Free energy of the lattice gas with at most three particles to a bond on the square lattice with second neighbours

The infinite square lattice with second neighbours has a site at each integer (x,y). Sites that differ by (1,0) or (0,1) share a bond of type 1, and those that differ by (1,−1) or (1,1) share a bond of type 2. Each site holds n = 0 to 3 particles, and cᵢⱼ is 1 if nᵢ + nⱼ > 3 and otherwise 0. The Boltzmann weight has a factor (1 − cᵢⱼ) for each bond of type 1, (2/5)^cᵢⱼ for each bond of type 2 and 6^nᵢ for each site. Bound κ = lim Z^(1/N), where Z sums these weights on a rectangle of N sites with free boundaries. The free energy per site is −kT ln κ.

Bounds are rounded outwards (lower ones down, upper ones up), and the gaps between them come from the printed numbers.

Let λₙ and μₙ be the growth factors of Z per row on an open strip and on a cylinder, with rows of n sites. Building Z column by column instead uses a matrix S that is symmetric, because the weights are mirror symmetric. Rayleigh's principle for S, with half of a strip as trial vector, gives κ^(n−m) ≥ λₙ/λₘ for odd m < n, and tr Sⁿ gives κⁿ ≤ μₙ for even n (Calkin–Wilf).

Each growth factor is the top eigenvalue of a transfer matrix T. Rows equivalent under spatial symmetry form one class. Entry (i, j) sums the weights of all rows of class j that can follow one of class i. Rows that are forbidden, or that nothing can follow, are left out.

Strip of 1, on 0, 1, 2, 3: T = [1 6 36 216; 1 6 36 0; 1 6 0 0; 1 0 0 0] maps (149, 78, 29, 7) to (3173, 1661, 617, 149), so 617/29 ≤ λ₁ ≤ 3173/149. Numerically, λ₁ ≈ 21.288.
Strip of 2, on 00, 01, 02, 03, 11, 12: 5T = [5 60 360 2160 180 2160; 5 60 360 432 180 2160; 5 60 72 432 180 432; 5 12 72 432 0 0; 5 60 360 0 180 2160; 5 60 72 0 180 432] maps (200, 184, 70, 11, 180, 66) to (235960, 216952, 82744, 13000, 212200, 77992), so 212200/180 ≤ 5λ₂ ≤ 82744/70. Numerically, λ₂ ≈ 236.12.
Cylinder of 2, joined both ways round, on 00, 01, 02, 03, 11, 12: 25T = [25 300 1800 10800 900 10800; 25 300 1800 864 900 10800; 25 300 144 864 900 864; 25 24 144 864 0 0; 25 300 1800 0 900 10800; 25 300 144 0 900 864] maps (232, 222, 68, 5, 221, 67) to (1171300, 1121620, 343300, 25240, 1117300, 338980), so 25240/5 ≤ 25μ₂ ≤ 338980/67. Numerically, μ₂ ≈ 202.25.

Each eigenvalue lies between a Rayleigh quotient and the largest ratio (Tv)ᵢ/vᵢ of a positive vector (Collatz–Wielandt), and what follows uses those enclosures unrounded, or the exact values. The table takes the best m, and gives the least gap so far in ln κ over the estimated entropy, Δ ≈ 0.70 per site. The time at n = 5 includes finding μ₅.
n | m | κ ≥ | κ ≤ | gap/Δ | time
2 | 1 | 11.0915 | 14.2214 | 36% | <0.01 s
3 | 1 | 12.5382 | – | 18% | <0.01 s
4 | 3 | 13.1468 | 13.5053 | 3.8% | <0.01 s
5 | 3 | 13.3601 | – | 1.5% | 0.02 s
6 | 5 | 13.3952 | 13.4543 | 0.63% | 0.07 s
7 | 5 | 13.4330 | – | 0.23% | 0.07 s
8 | 7 | 13.43921 | 13.44921 | 0.11% | 2 s
9 | 7 | 13.4458 | – | 0.036% | 2 s

Parity matters here: λ₃/λ₂ = 14.174 exceeds κ and μ₃^(1/3) = 13.252 is below κ. The trial vector may also weight the states 0, 1, 2, 3 along each side of the strip: (3, 3, 1, 0) lifts √(λ₃/λ₁) from 12.5382 to 13.4472, and (3, 3, 1, 0) lifts √(λ₅/λ₃) from 13.36018 to 13.44842.

Altogether 13.44842 ≤ κ ≤ 13.44921, so 2.598861 ≤ ln κ ≤ 2.598921. With all weights raised to the powers 1 ∓ 0.05, μ₈ gives κ ≤ 12.23673 and κ ≤ 14.79522. As ln κ is convex in that power, chords to κ ≥ 13.44842 bound its slope, the mean log weight per site: 1.888 ≤ ⟨ln w⟩ ≤ 1.909. So the entropy has 0.689 ≤ ln κ − ⟨ln w⟩ ≤ 0.711.